12 repelling beads joined by 13 springs

Classical beads a to l move in three dimensions. Each of the springs ab, ae, bc, cd, de, df, fg, gh, hi, hl, ij, jk, kl has the energy r²/2, and each of the 66 pairs of beads adds 1/r, r being their distance. Springs can cross. Enclose the lowest energy E₀.

Bounds are rounded outwards (lower ones down, upper ones up), the best c down, and energies in other dimensions up. Gaps come from the printed bounds.

For any w > 0, 1/r ≥ m(w) − wr²/2 with m = (3/2)w^(1/3), and equality at w = 1/r³. Giving each pair a weight w leaves Σ m(w) plus a quadratic form in the positions, with the matrix Ω = L − L(w), where L is the springs' graph Laplacian and L(w) that of the weights. So Ω ⪰ 0 proves E₀ ≥ Σ m(w).

Equal weights. The degrees are 2, 2, 2, 3, 2, 2, 2, 3, 2, 2, 2, 2, and det(λ − L) = λ(λ − 2)(λ² − 5λ + 3)(λ² − 5λ + 5)²(λ⁴ − 9λ³ + 25λ² − 22λ + 2). Its lowest nonzero root, 0.10239, must cover the eigenvalue 12w of L(w), so w = 0.008532 (rounded down) and E₀ ≥ 20.22.

Paths. There are 13, 16, 9, 8, 8, 8, 4 pairs at graph distances D = 1, 2, 3, 4, 5, 6, 7. Try w = c/D³. By Cauchy–Schwarz a pair's r² is at most D times the sum of r² along a shortest path, so it loads each spring there by c/D², shared equally among such paths. The loads, divided by c, are
df gh: 1 + 3/4 + 5/9 + 6/16 + 8/25 + 8/36 + 4/49 = 3.3044
fg: 1 + 2/4 + 5/9 + 8/16 + 8/25 + 8/36 + 4/49 = 3.1794
cd de hi hl: 1 + 3/4 + 2/9 + 2/16 + 3/25 + 4/36 + 2/49 = 2.3691
ae bc ij kl: 1 + 2/4 + 1/9 + 1/16 + 1/25 + 2/36 + 2/49 = 1.81
ab jk: 1 + 2/4 = 1.5
Loads up to 1 keep Ω ⪰ 0, so c ≈ 0.3026. The unrounded c gives m ≈ 1.0071, 0.5035, 0.3357, 0.2518, 0.2014, 0.1678, 0.1439 and E₀ ≥ 29.71. Testing Ω directly allows c = 0.3661, for 31.66.

Free weights. E is convex in the Gram matrix of the beads, so its minimum in 11 dimensions is easy to find, and its unrounded distances give the best w, here rounded down.
pairs | D | r | w | m
ab jk | 1 | 1.157 | 0.645 | 1.29602
ae bc ij kl | 1 | 1.223 | 0.546 | 1.22600
cd de hi hl | 1 | 1.358 | 0.399 | 1.10429
df gh | 1 | 1.572 | 0.257 | 0.95368
fg | 1 | 1.509 | 0.291 | 0.99401
ac be ik jl | 2 | 1.860 | 0.155 | 0.80575
ad bd hj hk | 2 | 2.325 | 0.0795 | 0.64498
ce il | 2 | 1.699 | 0.204 | 0.88301
cf ef gi gl | 2 | 2.765 | 0.0473 | 0.54247
dg fh | 2 | 3.081 | 0.0342 | 0.48689
af bf gj gk | 3 | 3.867 | 0.0172 | 0.38720
cg eg fi fl | 3 | 4.226 | 0.0132 | 0.35450
dh | 3 | 4.652 | 0.00993 | 0.32241
ag bg fj fk | 4 | 5.364 | 0.00648 | 0.27965
ch di dl eh | 4 | 5.775 | 0.00519 | 0.25971
ah bh dj dk | 5 | 6.928 | 0.003 | 0.21634
ci cl ei el | 5 | 6.877 | 0.00307 | 0.21801
ai al bi bl cj ck ej ek | 6 | 8.030 | 0.00193 | 0.18676
aj ak bj bk | 7 | 9.193 | 0.00128 | 0.16287
Ω has the diagonal 0.541, 0.541, 0.62, 1.725, 0.62, 1.249, 1.249, 1.725, 0.62, 0.541, 0.541, 0.62, and exact elimination finds only the positive pivots 0.541, 0.309, 0.174, 0.367, 0.005, 0.360, 0.301, 0.421, 0.213, 0.004, 0.01. So E₀ ≥ 34.856. Weights of 14 digits (0.01 s) give 34.874856, and with the best of 150 descents in 3D,
34.874856 ≤ E₀ ≤ 34.874857.

Relative to the upper bound, the gap is 42% with equal weights, 15% with paths, 9.2% with the best c and under 0.0001% with free weights. The relaxed optimum spans 3 dimensions (numerically), with Σx² = 142, 2.11, 2.11 along its principal axes. The best energies found in 1D (42.8037) and in 2D (34.8752) obey the same bound.